Bounds on the strength of the ¹A₁ → ¹B₂ line of the pentadienyl cation

The pentadienyl cation, C₅H₇⁺, is the planar all-trans zigzag CH₂–CH–CH–CH–CH₂, numbered 1 to 5 in that order. Its chain bonds lie in the yz plane at ±30° to +y, with the even atoms towards +z, and all its angles are 120°. Its bonds, and their symmetric copies, are C1–C2 = 1.37, C2–C3 = 1.42 and C–H = 1.09 Å. Ĥ is the Coulomb Hamiltonian of 4 π electrons (32 more are frozen) in 5 orbitals: π₁² π₂² of Hartree–Fock (RHF) in cc-pVDZ, and the 3 virtual π combinations closest to the STO-3G space. Its rounded integrals define a finite-basis problem, not the continuum one. Energies are in mEh, with totals counted from E(RHF) = −193.129 Eh. The Fock levels are π₁ −658 (28% on C3), π₂ −553 (28% each on C2 and C4), π₃ −128 (42% on C3), π₄ 69 (28% each on C1 and C5) and π₅ 182 (30% on C3). Percentages are uncertified weights of orbitals on atoms and, below, of vectors in excitations i → a of the RHF determinant (only the largest are listed). The active orbitals are then relaxed to minimize the mean energy of the two states below (CASSCF), and keep their names.

ψ₀ is the lowest of 28 ¹A₁ states and ψ₁ the lowest of 22 ¹B₂ states (in C₂v), ω above it. Bound T = |⟨ψ₁|Σy|ψ₀⟩|, with the sum over electrons, in bohr, and this component's oscillator strength f = ⅔ωT² (ω in Eh), given sharp floors under the next level of each symmetry. The trial pairs φ₀, φ₁ start from the determinant with RHF's occupations and its best combination of single excitations (rank 0/1), and are improved by the Ritz method in their Krylov spaces. Bounds are rounded outwards. Widths are taken from the printed bounds; other table entries, intermediate steps and diagnostics use unrounded values.

As an exception, the bounds on f come from the printed ones on T and ω. The sines s₀ and s₁ and the margin e are rounded up, and the percentage after “at least” down.

ψ₁ is 84% π₂ → π₃ and 4.7% π₁ π₂ → π₃ π₅. The second levels, rounded down and proved by untimed Cholesky factorizations, are β = 152 for ¹A₁ (37% π₁ → π₃) and 297 for ¹B₂ (27% π₂ → π₅). Filling the highest eigenvalues of y in these orbitals, 4.6 and 2.33, with 4 electrons gives ‖Σy‖ ≤ 13.9.

A trial state with mean energy E and spread σ is within an angle tan θ ≤ σ/(β − E) of its target; call the resulting sines s₀ and s₁. Let t = |⟨φ₁|Σy|φ₀⟩|, and let Δ_j = √(‖Σy φ_j‖² − t²) be the size of whatever else the operator makes of φ_j. Splitting each ψ along and across its φ, Cauchy–Schwarz puts T within e = s₁Δ₀ + s₀Δ₁ + s₀s₁‖Σy‖ of t cos θ₀ cos θ₁.

At Krylov 4, tan θ₀ ≤ 15.17/(152 + 49.74) and tan θ₁ ≤ 19.61/(297 − 126.49), so s₀ = 0.0750 and s₁ = 0.115. There t = 2.999, Δ₀ = 0.503 (48% π₂ → π₅ and 25% π₁ → π₄) and Δ₁ = 3.63 (31% π₂² → π₃² and 26% π₁ → π₃). So e = 0.115×0.503 + 0.0750×3.63 + 0.0750×0.115×13.9 ≈ 0.45, and T lies between 0.9907×2.999 − e and 2.999 + e, in [2.52, 3.45]. Temple's corrections σ²/(β − E) are 1.14 and 2.26, which put ω in [173.9, 177.4] about E₁ − E₀ = 176.22.
trial pair | dimensions | ms | t | Δ₀ | Δ₁ | s₀ | s₁ | T | ω | f
rank 0/1 | 1/3 | 0.3 | 3.348 | 0.536 | 4.70 | 0.776 | 0.927 | [0, 18] | [−311, 438] | ≤ 95
Krylov 2 | 2/2 | 0.4 | 3.131 | 0.448 | 3.97 | 0.311 | 0.501 | [0, 6.8] | [128, 203] | [0, 6.3]
Krylov 4 | 4/4 | 0.8 | 2.999 | 0.503 | 3.63 | 0.0750 | 0.115 | [2.52, 3.45] | [173.9, 177.4] | [0.73, 1.41]
Krylov 6 | 6/6 | 1 | 2.956 | 0.577 | 3.60 | 0.0202 | 0.0420 | [2.84, 3.07] | [175.49, 175.88] | [0.94, 1.11]
Krylov 8 | 8/8 | 2 | 2.953 | 0.586 | 3.62 | 0.00555 | 0.00525 | [2.929, 2.977] | [175.737, 175.749] | [1.005, 1.039]

At Krylov 8, 85% of e comes from the lower state's angle alone; the upper state is 171 below its β, and the lower one 202. T's interval, of first order in the errors, is 1.6% of its middle wide, while ω's, of second order, is 0.0068%. This space has no diffuse or outer correlating orbitals, so the real line can lie far from the model's. The starting pair gives f = 1.56, at least 50% too high.

Varying C2–C3, with new orbitals, Krylov 8 gives:
C2–C3 | upper state | s₀ | s₁ | T | ω
1.20 Å | 85% π₂ → π₃ | 0.0112 | 0.00311 | [2.941, 3.025] | [192.069, 192.099]
1.42 Å | 84% π₂ → π₃ | 0.00555 | 0.00525 | [2.929, 2.977] | [175.737, 175.749]
1.60 Å | 84% π₂ → π₃ | 0.00273 | 0.00412 | [2.741, 2.770] | [162.405, 162.410]
1.70 Å | 85% π₂ → π₃ | 0.00171 | 0.00350 | [2.554, 2.576] | [160.936, 160.940]

The energy ω falls at each step from 1.20 Å to 1.70 Å.